N-representability conditions along a potential curve: starting from 8 electrons in 6 orbitals of the singlet [SH][Ga] with its Ga–S–H angle at 135°

We compare three geometries.
A. The singlet GaHS (SMILES [SH][Ga]), with its Ga–S–H angle set to 135°. Bond lengths in Å: S–Ga 2.34.
B. The singlet GaHS, with its Ga–S–H angle set to 155°. Bond lengths in Å: S–Ga 2.34.
C. The singlet GaHS, with its Ga–S–H angle set to 180°. It lies in the xy plane. Bond lengths in Å: S–Ga 2.34.

We keep 8 electrons in 6 localized RHF/def2-SVP orbitals, and freeze the other 40. Filled in the mean field: 1 = sp(S), 2 = σ(S–Ga), 3 = s(Ga), 4 = p(S). Empty: 5 = p(Ga), 6 = σ*(S–Ga). At C, 1 = p(S), 4 = pz(S) and 5 = pz(Ga).

H = Σ h_pq E_pq + ½ Σ (pq|rs)(E_pq E_rs − δ_qr E_ps), where E_pq = a_p†a_q + b_p†b_q, and a and b annihilate up and down electrons. Our bounds are for this finite model, defined by these rounded integrals, with h_pq = h_qp, (pq|rs) = (qp|rs) = (rs|pq) and all others zero. Repulsion integrals under 10 were replaced by their mean field. All energies are in millihartree. H leaves out the nuclear repulsion and the frozen electrons' energy, which change with the geometry, so only the gaps can be compared between geometries. Each integral is given at A/B/C.
h11 = −2931/−2857/−2702, h22 = −3146/−3207/−3353, h33 = −2046/−2069/−2083, h44 = −2707/−2704/−2702, h55 = −1835/−1836/−1837, h66 = −2022/−1996/−1974, h12 = −273/−257/0, h13 = −9/−17/0, h16 = −55/−46/0, h23 = −116/−109/−106, h26 = −311/−297/−275, h36 = 266/269/280, h45 = 196/196/205
(11|11) = 551/520/430, (11|22) = 372/384/437, (11|33) = 178/188/196, (11|44) = 413/403/385, (11|55) = 204/209/213, (11|66) = 264/258/259, (22|22) = 548/552/533, (22|33) = 240/233/227, (22|44) = 410/420/437, (22|55) = 254/248/243, (22|66) = 347/332/314, (33|33) = 380/380/379, (33|44) = 191/194/196, (33|55) = 316/317/317, (33|66) = 298/306/313, (44|44) = 434/432/430, (44|55) = 221/222/222, (44|66) = 275/266/259, (55|55) = 307/307/306, (55|66) = 273/276/279, (66|66) = 313/314/317
(12|12) = 22/32/84, (14|14) = 52/42/23, (16|16) = 15/11/10, (24|24) = 55/65/84, (26|26) = 62/54/43, (35|35) = 65/65/65, (36|36) = 47/51/54, (45|45) = 26/27/28, (46|46) = 11/10/10, (56|56) = 18/18/19
(11|12) = 33/49/0, (11|16) = −13/0/0, (11|26) = 77/66/64, (11|36) = −38/−39/−44, (11|45) = −64/−59/−51, (22|12) = 19/0/0, (22|16) = 22/10/0, (22|23) = 19/16/14, (22|26) = 84/90/86, (22|36) = −60/−59/−58, (22|45) = −37/−44/−54, (33|16) = 18/12/0, (33|26) = −41/−35/−28, (33|36) = 14/12/10, (33|45) = 31/31/32, (44|12) = 27/25/0, (44|26) = 75/70/64, (44|36) = −42/−42/−44, (44|45) = −60/−61/−62, (55|16) = 15/10/0, (55|26) = −22/−18/−12, (55|36) = −13/−13/−13, (55|45) = 23/23/23, (66|16) = 18/13/0, (66|23) = 12/11/10, (66|36) = −23/−21/−19
(12|16) = 0/0/14, (12|26) = 11/0/0, (14|15) = −17/−12/0, (14|24) = 30/28/0, (15|24) = −10/0/0, (23|36) = −17/−16/−15, (24|25) = 0/−11/−18, (24|35) = 14/14/15, (24|46) = 12/13/14, (24|56) = −15/−16/−17, (26|45) = −30/−28/−25, (34|35) = 13/14/14, (35|56) = −13/−12/−12

We want one set of conditions that bounds the energy E of the lowest singlet well at all three geometries. Which are needed where? The variational 2-RDM (two-electron reduced density matrix) lower bound, or bootstrap, is a semidefinite program. Its unknowns are the one- and two-body moments (expectation values), and it minimizes ⟨H⟩ under conditions that the true state meets. The moments that it finds, the minimizer, need not be those of any state. They can be taken real, and averaged over spin rotations and the changes of orbitals' signs that leave H unchanged. We start with the sum rules ⟨N⟩ = 8, ⟨E_pq N⟩ = 8⟨E_pq⟩ and ⟨S²⟩ = 0, and with ⟨O†O⟩ ≥ 0 for every O that removes two electrons (the P condition), adds two (Q) or moves one (G). At each step we try further conditions, going on to larger ones, up to a limit, if none gains much. We shortlist them by their results, and from that list keep the cheapest that lowers the largest gap at least half as much as the best.

For orbital 1, say, α1 = a1†a1, β1 = b1†b1, α1′ = 1 − α1, n1 = E11, m1 = 2 − n1, S1 is its spin, and z1, s1 and d1 project on zero, single and double occupation. Numbers are computed in floating point unless they are called proved. Proved bounds are rounded outwards. Unproved energies and gains can be off by 1 in their last digit, as we round them so that they add up. Working uses the printed numbers, an expectation value given without working uses the unrounded moments, and a 0 may be a small number rounded.

The upper bounds come from trial states. Their main configurations are given as the number of electrons in each orbital, with their weights rounded down.
At A, the lowest singlet eigenvector is at −12807.861, with 222200 97.0%, 220220 1.2%, 212111 0.51%, 202202 0.26%, 220202 0.25%, 222110 0.20%.
At B, the lowest singlet eigenvector is at −12797.180, with 222200 97.3%, 220220 1.1%, 212111 0.39%, 220202 0.30%, 222020 0.19%, 222110 0.16%.
At C, the lowest singlet eigenvector is at −12792.981, with 222200 97.9%, 220220 1.1%, 220202 0.34%, 212111 0.21%, 222020 0.19%, 222110 0.07%.

Step 1. P, Q and G leave gaps of 1.010, 0.789 and 0.518.

We look at A. We show a few of the moments, rounded, in units of 10⁻⁵. We mostly pick ones that differ a lot from the trial state's, or that a test below depends on.
moment | meaning | trial state | minimizer
z3 | s(Ga) empty | 1517 | 1626
m2m3 | holes in σ(S–Ga) times holes in s(Ga) | 116 | 885
m3n5 | holes in s(Ga) times electrons in p(Ga) | 5219 | 6316
m3n6 | holes in s(Ga) times electrons in σ*(S–Ga) | 1159 | 2100
n5n6 | electrons in p(Ga) times electrons in σ*(S–Ga) | 723 | 2096
S3·S5 | spin correlation of s(Ga) and p(Ga) | 2 | 73
E63² | a pair from s(Ga) to σ*(S–Ga) | −9976 | −11937
Against the trial state, the minimizer changes the terms of H that move no electrons by +2.53. Among the others, it saves most on moving a pair from s(Ga) to σ*(S–Ga) (−0.92), then a pair from σ(S–Ga) to σ*(S–Ga) (−0.81), then an electron from sp(S) to σ(S–Ga) (−0.65).
With K = n5 + n6 electrons excited, ⟨K(K − 1)⟩/⟨K⟩ would be 1 for double excitations alone. It is 1.00 in the trial state and 1.43 in the minimizer, whose excitations come in larger bunches.

To find the numbered tests, we scan thousands of simple inequalities at the minimizer, and pick a few that it breaks, favouring short ones with a large estimated gain.

(1) The spin of p(Ga) can couple to s(Ga) only while that holds one electron, and S3·S5 is −¾ in a singlet and ¼ in a triplet. So S3·S5 ≤ ¼ s3.
⟨¼ s3 − S3·S5⟩ = ¼(152) − 73 = −35, which is impossible. The trial state gives 31. Mixing in 35/66 ≈ 53% of the trial state would repair it, so alone it can close at most that much of the gap.

(2) X = α5 + β6 − α3′ − α4′ takes integer values, so X(X − 1) ≥ 0.
⟨½X(X − 1)⟩ = ⟨α3′ + α4′ + α3′α4′ − α3′α5 − α3′β6 − α4′α5 − α4′β6 + α5β6⟩ = 1702 + 763 + 123 − 1555 − 525 − 760 − 306 + 517 = −41, which is impossible. The trial state gives 20. So alone it can close at most 41/61 ≈ 67% of the gap.

We look at B. The unit is now 10⁻⁴.
moment | meaning | trial state | minimizer
z3 | s(Ga) empty | 147 | 155
m3m4 | holes in s(Ga) times holes in p(S) | 4 | 59
n5n6 | electrons in p(Ga) times electrons in σ*(S–Ga) | 55 | 167
S3·S5 | spin correlation of s(Ga) and p(Ga) | 0 | 7
E63² | a pair from s(Ga) to σ*(S–Ga) | −1107 | −1249
Against the trial state, the minimizer changes the terms of H that move no electrons by +2.10. Among the others, it saves most on moving a pair from s(Ga) to σ*(S–Ga) (−0.72), then a pair from σ(S–Ga) to σ*(S–Ga) (−0.63), then an electron from sp(S) to σ(S–Ga) (−0.47).
⟨K(K − 1)⟩/⟨K⟩ is 1.39, against 0.99 in the trial state.

(3) W = S2·S3 − 2 S3·S5 vanishes unless s(Ga) has an unpaired electron. If only orbital 2 has one too, W ≥ −¾, and if only 5 has, W ≥ −½. If both have, W is −¼ in the quartet and ¼ ± ½√7 in the doublets. So, rounding down, W ≥ −(9/8) s3.
⟨(9/8) s3 + S2·S3 − 2 S3·S5⟩ = (9/8)(12) + (−7) − 2(7) = −7.5, which is impossible. The trial state gives 6.6. So alone it can close at most 7.5/14.1 ≈ 53% of the gap.

We look at C. The unit is now 10⁻⁵.
moment | meaning | trial state | minimizer
d5 | pz(Ga) doubly occupied | 1361 | 1490
m3m4 | holes in s(Ga) times holes in pz(S) | 30 | 457
n5n6 | electrons in pz(Ga) times electrons in σ*(S–Ga) | 271 | 780
S4·S5 | spin correlation of pz(S) and pz(Ga) | −225 | −250
E63² | a pair from s(Ga) to σ*(S–Ga) | −11776 | −12692
Against the trial state, the minimizer changes the terms of H that move no electrons by +1.24. Among the others, it saves most on moving a pair from s(Ga) to σ*(S–Ga) (−0.49), then a pair from pz(S) to pz(Ga) (−0.47), then a pair from σ(S–Ga) to σ*(S–Ga) (−0.42).
⟨K(K − 1)⟩/⟨K⟩ is 1.23, against 1.00 in the trial state.

(4) The spin of pz(S) can couple to pz(Ga) only while that holds one electron. So S4·S5 ≥ −¾ s5.
⟨¾ s5 + S4·S5⟩ = ¾(307) + (−250) = −19.75, which is impossible. The trial state gives 0.2.

Erdahl's T1 condition is ⟨O†O + OO†⟩ ≥ 0 for any sum O of products of three annihilators. The three-body terms cancel. T2 is like T1, but for products of a creator followed by two annihilators. T2′ extends T2 by letting each of its two squares add its own single annihilators, on any of the same orbitals, to O. Three sets in braces give the orbitals for each of O's three factors. We can ask that a few orbitals have a positive reduced density matrix, with only the electron numbers and spins that the other orbitals can complete. Its higher moments are new unknowns, shared with any other condition on those orbitals.
A condition's cost is its number of Lagrange multipliers: one for an equation or inequality, and r(r + 1)/2 for each spin block with r rows, which makes 2034 for P, Q and G. Its gain is the rise in the bound when we add it and solve again.
To search for good orbitals for a type of condition, we estimate the gains of many choices at one geometry, solve with up to three of the most promising, and list the best at that geometry. Other candidates may just take the orbitals of a numbered test. In all we solve with 20 conditions, and list 13.
condition | cost | gain at A | gain at B | gain at C | largest gap
(1) alone | 1 | 0.014 | 0.019 | 0.006 | 0.996
(2) alone | 1 | 0.031 | 0.012 | 0.000 | 0.979
(3) alone | 1 | 0.012 | 0.013 | 0.005 | 0.998
(4) alone | 1 | 0.000 | 0.000 | 0.009 | 1.010
(1) for every choice of orbitals | 30 | 0.014 | 0.019 | 0.006 | 0.996
(4) for every choice of orbitals | 30 | 0.007 | 0.000 | 0.009 | 1.003
T2′ on {6}†{6}{1,2} | 58 | 0.029 | 0.004 | 0.000 | 0.981
T1 on {3}{4,5}{2,3,6} | 65 | 0.142 | 0.148 | 0.058 | 0.868
density matrix of {3,5,6} | 91 | 0.495 | 0.410 | 0.260 | 0.515
density matrix of {2,3,5} | 91 | 0.225 | 0.120 | 0.028 | 0.785
density matrices of {2,3,6} and {3,5,6} | 182 | 0.611 | 0.487 | 0.325 | 0.399
density matrices of {3,4,6} and {3,5,6} | 182 | 0.496 | 0.411 | 0.268 | 0.514
T2′ on {2,3,6}†{5}{3,6} | 231 | 0.085 | 0.092 | 0.041 | 0.925
We keep the density matrix of {3,5,6}, and the gaps become 0.515, 0.379 and 0.258.

Step 2. The largest gap is at A.
moment | meaning | trial state | minimizer
n5 | electrons in p(Ga) | 3861 | 4143
z4 | p(S) empty | 212 | 294
n5n6 | electrons in p(Ga) times electrons in σ*(S–Ga) | 723 | 1042
S4·S5 | spin correlation of p(S) and p(Ga) | −605 | −609
E62² | a pair from σ(S–Ga) to σ*(S–Ga) | −10252 | −11028

(5) X = β4′ + α5 − α4′ takes integer values, so X(X − 1) ≥ 0.
⟨½X(X − 1)⟩ = ⟨α4′ − α4′β4′ − α4′α5 + β4′α5⟩ = 690 − 294 − 689 + 283 = −10, which is impossible. The trial state gives 0.3.

Braces limit O to some orbitals. Doublet or quartet limits O to that spin.
We solve with 24 conditions, and list 12. From a long list like this one we also drop some at random, but never the best of all at that geometry.
condition | cost | gain at A | gain at B | gain at C | largest gap
(5) alone | 1 | 0.009 | 0.007 | 0.005 | 0.506
density matrix of {4,5} | 15 | 0.010 | 0.007 | 0.006 | 0.505
density matrix of {3,4,5} | 91 | 0.093 | 0.080 | 0.067 | 0.422
T1 on {3,4}{4,5}{3,5,6} | 130 | 0.039 | 0.040 | 0.025 | 0.476
T2 on {2,3}†{1,2}{3,6} | 172 | 0.031 | 0.018 | 0.004 | 0.484
density matrices of {2,3,6} and {3,4,5} | 182 | 0.216 | 0.159 | 0.129 | 0.299
T1 on {3,4,5,6} | 220 | 0.041 | 0.041 | 0.034 | 0.474
T2′ on {2,3}†{2}{1,3,6} | 231 | 0.031 | 0.017 | 0.004 | 0.484
density matrices of {1,4,5}, {2,3,6}, {2,4,5} and {3,4,5} | 364 | 0.217 | 0.164 | 0.133 | 0.298
T1 on {2,3,4,5,6} | 875 | 0.131 | 0.105 | 0.118 | 0.384
quartet T2 on {2,3,4,5,6} | 1275 | 0.215 | 0.173 | 0.170 | 0.300
T1 on {2,3,5}{3,4,6}{1,2,4,5,6} | 1602 | 0.179 | 0.131 | 0.100 | 0.336
We keep the density matrices of {2,3,6} and {3,4,5}, and the gaps become 0.299, 0.220 and 0.129.

Step 3. The largest gap is at A. The unit is now 10⁻⁴.
moment | meaning | trial state | minimizer
m4 | holes in p(S) | 123 | 132
n5 | electrons in p(Ga) | 386 | 402
n6 | electrons in σ*(S–Ga) | 193 | 205
E32 | an electron from σ(S–Ga) to s(Ga) | 73 | 83
E62² | a pair from σ(S–Ga) to σ*(S–Ga) | −1025 | −1068

We solve with 13 conditions, and list 9.
condition | cost | gain at A | gain at B | gain at C | largest gap
density matrices of {1,2,3}, {1,2,4}, {1,2,6} and {4,5,6} | 364 | 0.031 | 0.018 | 0.013 | 0.268
density matrices of {1,2,3}, {1,3,6}, {2,4,5} and {4,5,6} | 364 | 0.041 | 0.030 | 0.018 | 0.258
T2 on {4,5}†{4,5}{2,3,6} | 378 | 0.005 | 0.006 | 0.011 | 0.294
density matrices of {1,2,3,6} and {2,3,5,6} | 1014 | 0.148 | 0.107 | 0.061 | 0.151
doublet T1 on {4,5}{1,2,3,4,6}{1,2,3,5,6} | 1275 | 0.051 | 0.039 | 0.024 | 0.248
T1 on {4,5}{1,2,3,4,6}{1,2,3,5,6} | 1411 | 0.051 | 0.039 | 0.024 | 0.248
doublet T1 | 2485 | 0.102 | 0.081 | 0.057 | 0.197
all of T1 | 2695 | 0.102 | 0.081 | 0.057 | 0.197
T2′ on {2,3,4,5,6}†{3,5,6}{3,4,5,6} | 4120 | 0.090 | 0.086 | 0.081 | 0.209
We keep the density matrices of {1,2,3,6} and {2,3,5,6}, and the gaps become 0.151, 0.113 and 0.068.

Step 4. The largest gap is at A. The unit is now 10⁻⁵.
moment | meaning | trial state | minimizer
m4 | holes in p(S) | 1232 | 1281
S2·S4 | spin correlation of σ(S–Ga) and p(S) | −2 | 8
S2·S5 | spin correlation of σ(S–Ga) and p(Ga) | 2 | −9
E54 | an electron from p(S) to p(Ga) | 5631 | 5716
E62² | a pair from σ(S–Ga) to σ*(S–Ga) | −10252 | −10480

We solve with 6 conditions, and list 4.
condition | cost | gain at A | gain at B | gain at C | largest gap
density matrices of {1,2,4}, {1,2,5}, {1,3,4} and {1,3,5} | 364 | 0.000 | 0.000 | 0.000 | 0.151
density matrix of {2,4,5,6} | 507 | 0.059 | 0.050 | 0.042 | 0.092
T2 on {3,4,5}†{4,5}{2,3,5,6} | 1266 | 0.010 | 0.009 | 0.008 | 0.141
all of T1 | 2695 | 0.030 | 0.026 | 0.021 | 0.121
We keep the density matrix of {2,4,5,6}, and the gaps become 0.092, 0.063 and 0.026.

The non-parallelity error, the largest gap less the smallest, has gone from 0.492 to 0.066. For comparison, P, Q and G would leave 0.243, 0.177 and 0.109 with all of T1 at a cost of 2695, or 0.009, 0.006 and 0.003 with all of T2′ at a cost of 30201.

For the conditions that we kept, the Lagrange multipliers write H as a constant plus terms with nonnegative expectation values (a sum-of-squares certificate, too long to print). Rounding them and the trial states, checking in exact arithmetic and rounding the result outwards proves −12807.954 ≤ E(A) ≤ −12807.860, −12797.243 ≤ E(B) ≤ −12797.179 and −12793.008 ≤ E(C) ≤ −12792.980.
Evaluating the certificate in the trial state shows where the remaining gap at A is, rounded so as to add up: 0.002 in P, 0.029 in Q, 0.030 in G, 0.008 in the density matrices of {2,3,6} and {3,4,5}, 0.013 in the density matrices of {1,2,3,6} and {2,3,5,6} and 0.010 in the density matrix of {2,4,5,6}. The other condition has under 0.001.